Orientation of trimethylphosphine in 200 kV/cm and 300 GW/cm²

Treat trimethylphosphine (SMILES CP(C)C) as a rigid symmetric top with B = 5.682 GHz. A static field of 200 kV/cm acts on its dipole of 1.19 D, and a nonresonant laser of 300 GW/cm², polarized along that field, acts on its polarizability anisotropy of −1.4 Å³ (B3LYP/def2-SVPD). The coupling is 0.5034 GHz per D·kV/cm and 0.3163 GHz per Å³·GW/cm². In units of B, rounded, with constants dropped and nuclear spin ignored,

H = J² − 21.1 cos θ + 23.4 cos²θ,

where θ is the angle between axis and field. The angular momentum J has projection M = 0 on the field and K = 0 on the axis. Bound the lowest energy E in this sector, and its ⟨cos θ⟩. All claims are about this model, not about experiment.

Bounds, including derived ones and the tabulated min U and max U, are rounded outwards (lower ones down, upper ones up). Slacks come from the printed numbers.

Put c = cos θ and write the state's θ dependence as f(c). Then H takes f to −(1 − c²)f″ + 2cf′ + (−21.1c + 23.4c²)f. Dropping the derivatives gives E ≥ −4.76, from c = 0.451. The field-free state f = 1 has ⟨c⟩ = 0 and ⟨c²⟩ = 1/3, so E ≤ 7.800.

For f = exp(∫W dc) the local energy is

U = −21.1c + 23.4c² + 2cW − (1 − c²)(W′ + W²),

and Barta's inequalities put E between its least and greatest values on [−1, 1]. The least is concave in W, so finding a good polynomial W is a convex problem.

W = 0.5 gives U = −0.25 − 20.1c + 23.65c², with minimum −4.52 at c = 0.42.

W = 2.31 − 3.56c gives U = −1.7761 − 0.0328c + 5.3825c² − 16.4472c³ + 12.6736c⁴, with minima −1.776 at c = 0.003 and −1.778 at c = 0.65.

W = 2.196 − 3.175c − 0.47c² gives U ≈ −1.6474 − 1.8234c + 10.681c² − 18.8091c³ + 7.7955c⁴ + 2.9845c⁵ + 0.2209c⁶, with minima −1.743 at c = 0.12 and −1.742 at c = 0.7.

In the table, Ritz's upper bound uses a polynomial f of one degree more than W. Degree 25 gives E ≤ −1.56651182, which is 9.37 below the field-free state's energy. Slack is the distance from min U up to that bound, relative to 9.37. The moments are those of the dual optimum, an uncertified distribution on the lowest points of U.

degree of W | min U | slack | max U | Ritz | ⟨c⟩ | ⟨c²⟩ | time
0 | −4.6 | 32% | 44 | −0.93 | 0.424 | 0.180 | 30 ms
1 | −1.78 | 2.3% | 33 | −0.97 | 0.506 | 0.330 | 50 ms
2 | −1.75 | 2.0% | 35 | −1.486 | 0.508 | 0.336 | 70 ms
3 | −1.602 | 0.38% | 27 | −1.556 | 0.519 | 0.350 | 100 ms
5 | −1.5725 | 0.064% | 22 | −1.566484 | 0.522 | 0.355 | 200 ms
7 | −1.56750 | 0.011% | 19 | −1.56651151 | 0.523 | 0.356 | 300 ms
10 | −1.56664 | 0.0014% | 18 | −1.56651182 | 0.523 | 0.356 | 500 ms

The state of degree 25 has ⟨c⟩ = 0.523 and ⟨c²⟩ = 0.356. Altogether −1.56664 ≤ E ≤ −1.56651182, or about −8.901 GHz for trimethylphosphine. Barta's lower bound is closer than Ritz's upper one at degree 1. The constant W = 21.1/2 would make U flat, and the bound exact, if the cos²θ coupling were W² ≈ 111 in place of −23.4.

E is concave in the coupling x = 21.1 of cos θ, with slope −⟨cos θ⟩. Lower bounds on either side (each from its own W), with the Ritz bound at x (rounded up), therefore enclose the slope. W of degree 0 gives E ≥ −1 at x = −8.9 and E ≥ −25 at 51.1, so (−1 + 1)/30 ≤ ⟨cos θ⟩ ≤ (−1 + 25)/30, or 0.00 ≤ ⟨cos θ⟩ ≤ 0.80. W of degree 1 gives E ≥ −0.36 at x = 18.1 and E ≥ −3.4 at 24.1, so (−0.36 + 1.56)/3 ≤ ⟨cos θ⟩ ≤ (−1.56 + 3.4)/3, or 0.40 ≤ ⟨cos θ⟩ ≤ 0.62. W of degree 10 gives E ≥ −1.51443 at x = 21 and E ≥ −1.61908 at 21.2, so (−1.51443 + 1.56651)/0.1 ≤ ⟨cos θ⟩ ≤ (−1.56651 + 1.61908)/0.1, or 0.5208 ≤ ⟨cos θ⟩ ≤ 0.5257. The mean dipole of trimethylphosphine along the field is between 0.6197 and 0.6256 D.

Gaps and ratios use the printed bounds unless stated. Intermediate decimals and uncertified values are each rounded from full precision. The final lower bound is the table's at degree 10.